Ground-state phase diagram of the 4-state Potts model on the bcc lattice

The infinite bcc lattice consists of the integer points (x, y, z) with all three coordinates even or all odd, with metric R² = x² + y² + z². Each site has one of 4 colours s, and H = Σ J δ(sᵢ, sⱼ), counting each pair once, with couplings labelled by symmetry class.

class | R² | example | pairs per site
1 | 3 | (0,0,0) to (1,1,1) | 4
2 | 4 | (0,0,0) to (2,0,0) | 3
5 | 12 | (0,0,0) to (2,2,2) | 4

Bound the ground-state energy per site, E₀, for all real J₁, J₂ and J₅.

With spatial averages P = ⟨δ(sᵢ, sⱼ)⟩, the energy per site is E = 4J₁P₁ + 3J₂P₂ + 4J₅P₅. An inequality that holds in every state of a small cluster can be averaged over all the cluster's symmetry images. That makes it a linear constraint on these moments in any configuration, periodic or not. Below, a, b, c, … are the values on a cluster's sites, in order, and brackets give the classes of their pairs.

On the straight row a (0,0,0), b (1,1,1), c (2,2,2) [ab, bc in class 1; ac in 5], weights 1, −1, 1 give ⟨Σ N²⟩ = 3 − 4P₁ + 2P₅ ≥ 1, or L₁ = 1 − 2P₁ + P₅ ≥ 0. Here N is the total weight of the sites of one colour, and 4 integers with a given sum have the least Σ N² when as equal as possible.
On the tetrahedron a (2,2,0), b (2,0,0), c (0,0,0), d (0,0,2) [ab, bc, cd in 2; da in 5], one of a = b, b = c, c = d, d ≠ a must fail. Their failure rates obey 3(1 − P₂) + (P₅) ≥ 1, or L₂ = 2 − 3P₂ + P₅ ≥ 0.
On (0,0,0), (2,2,0), (0,0,2) [ac in 2; ab in a further class 3, with R² = 8; bc in 5], weights 1, −1, 1 give ⟨Σ N²⟩ = 3 + 2P₂ − 2P₅ − 2P₃ ≥ 1, or 1 + P₂ − P₅ − P₃ ≥ 0. On a (0,0,0), b (2,2,0), c (−1,1,1), d (0,0,2), e (2,2,2) [ac, cd in 1; ad, be in 2; ab, de in 3; bc, ce in a further class 4, with R² = 11; ae, bd in 5], weights 1, −1, 1, 1, −1 give ⟨Σ N²⟩ = 5 + 4P₁ + 4P₂ − 4P₅ − 4P₃ − 4P₄ ≥ 1, or 1 + P₁ + P₂ − P₅ − P₃ − P₄ ≥ 0. On a (1,1,−1), b (0,0,0), c (2,0,0), d (0,2,0), e (2,2,0), f (−1,1,1), g (1,1,1) [ab, ac, ad, ae, bf, bg, cg, df, dg, eg in 1; ag, bc, bd, ce, de, fg in 2; af, be, cd in 3; cf, ef in 4], unit weights give ⟨Σ N²⟩ = 7 + 20P₁ + 12P₂ + 6P₃ + 4P₄ ≥ 4+4+4+1, or −3 + 10P₁ + 6P₂ + 3P₃ + 2P₄ ≥ 0. Adding these three with weights 1, 2 and 1 cancels P₃ and P₄ and leaves 12P₁ + 9P₂ − 3P₅ ≥ 0, or L₃ = 4P₁ + 3P₂ − P₅ ≥ 0.
On (0,0,0), (2,2,0), (0,0,2) [ac in 2; ab in 3; bc in 5], weights 1, −1, 1 give ⟨Σ N²⟩ = 3 + 2P₂ − 2P₅ − 2P₃ ≥ 1, or 1 + P₂ − P₅ − P₃ ≥ 0. On a (0,0,0), b (2,2,0), c (−1,1,1), d (0,0,2), e (2,2,2) [ac, cd in 1; ad, be in 2; ab, de in 3; bc, ce in 4; ae, bd in 5], weights −1, 1, 1, −1, 1 give ⟨Σ N²⟩ = 5 − 4P₁ + 4P₂ − 4P₅ − 4P₃ + 4P₄ ≥ 1, or 1 − P₁ + P₂ − P₅ − P₃ + P₄ ≥ 0. On a (1,1,−1), b (0,0,0), c (2,0,0), d (0,2,0), e (2,2,0), f (−1,1,1), g (1,1,1) [ab, ac, ad, ae, bf, bg, cg, df, dg, eg in 1; ag, bc, bd, ce, de, fg in 2; af, be, cd in 3; cf, ef in 4], weights −1, 1, 1, 1, 1, −1, −1 give ⟨Σ N²⟩ = 7 − 20P₁ + 12P₂ + 6P₃ − 4P₄ ≥ 1, or 3 − 10P₁ + 6P₂ + 3P₃ − 2P₄ ≥ 0. Adding these three with weights 1, 2 and 1 cancels P₃ and P₄ and leaves 6 − 12P₁ + 9P₂ − 3P₅ ≥ 0, or L₄ = 2 − 4P₁ + 3P₂ − P₅ ≥ 0.

These, with the obvious P₁ ≥ 0, P₂ ≥ 0, P₅ ≥ 0 and 1 − P₅ ≥ 0, enclose a polytope with 8 vertices. As E is linear, its least value at a vertex bounds E₀ from below.

vertex | k with Lₖ = 0 | P₁ | P₂ | P₅ | E
I | 1, 2, 4 | 1 | 1 | 1 | 4J₁ + 3J₂ + 4J₅
II | 2 | 0 | 1 | 1 | 3J₂ + 4J₅
III | 2 | 0 | 2/3 | 0 | 2J₂
IV | 1, 2 | 1/2 | 2/3 | 0 | 2J₁ + 2J₂
V | 1, 4 | 1/2 | 0 | 0 | 2J₁
VI | 3, 4 | 1/4 | 0 | 1 | J₁ + 4J₅
VII | 3 | 0 | 1/3 | 1 | J₂ + 4J₅
VIII | 3 | 0 | 0 | 0 | 0

Periodic structures realize these:
I: colour 1 everywhere.
II: colour 1 where x ≡ 0 mod 2; otherwise colour 2 (2-site cell).
III: colour 1 where z ≡ 0 mod 3; colour 2 for 1; otherwise colour 3 (3-site cell).
IV: colour 1 where z ≡ 0, 1 mod 4; otherwise colour 2 (4-site cell).
V: colour 1 where x + y + z ≡ 0, 1 mod 4; otherwise colour 2 (4-site cell).
VI: colour 1 at (0,0,0); colour 2 at (0,2,0); colour 3 at (2,0,0); otherwise colour 4, with periods (1,1,1), (−1,3,−1), (−1,−1,3) (4-site cell).
VII: colour 1 at (0,0,0); colour 2 at (1,1,3); colour 3 at (0,0,2); otherwise colour 4, with periods (0,2,0), (2,0,2), (2,0,−2) (4-site cell).
VIII: colour 1 where x + y + z ≡ 0 mod 4; colour 2 for 2; colour 3 for 3; otherwise colour 4 (4-site cell).

As all 8 are realized, the bound is always exact. A realized vertex is a ground state wherever no adjacent vertex (in brackets) is lower, for example:
II: J₁ ≥ 0 (I), J₂ + 4J₅ ≤ 0 (III), J₂ ≤ 0 (VII).
III: J₂ + 4J₅ ≥ 0 (II), J₁ ≥ 0 (IV), J₂ ≤ 0 (VIII).
IV: 2J₁ + J₂ + 4J₅ ≥ 0 (I), J₁ ≤ 0 (III), J₂ ≤ 0 (V).
V: 2J₁ + 3J₂ + 4J₅ ≥ 0 (I), J₂ ≥ 0 (IV), 4J₅ ≥ J₁ (VI), J₁ ≤ 0 (VIII).
VI: J₁ + J₂ ≥ 0 (I), J₁ ≥ 4J₅ (V), J₂ ≥ J₁ (VII), J₁ + 4J₅ ≤ 0 (VIII).
VII: J₂ ≥ 0 (II), J₁ ≥ J₂ (VI), J₂ + 4J₅ ≤ 0 (VIII).
VIII: J₂ ≥ 0 (III), J₁ ≥ 0 (V), J₁ + 4J₅ ≥ 0 (VI), J₂ + 4J₅ ≥ 0 (VII).

The last table starts from the box in which each moment has its own range, and admits the Lₖ by cluster size. It counts the region's vertices and those that a structure realizes. The searches whose results were kept took 0.2 s, with candidate clusters and inequalities already listed.

inequalities | vertices | realized | relative volume
none | 8 | 3 | 2.00
up to 3 sites | 8 | 4 | 1.50
up to 4 sites | 8 | 6 | 1.28
up to 7 sites | 8 | 8 | 1.00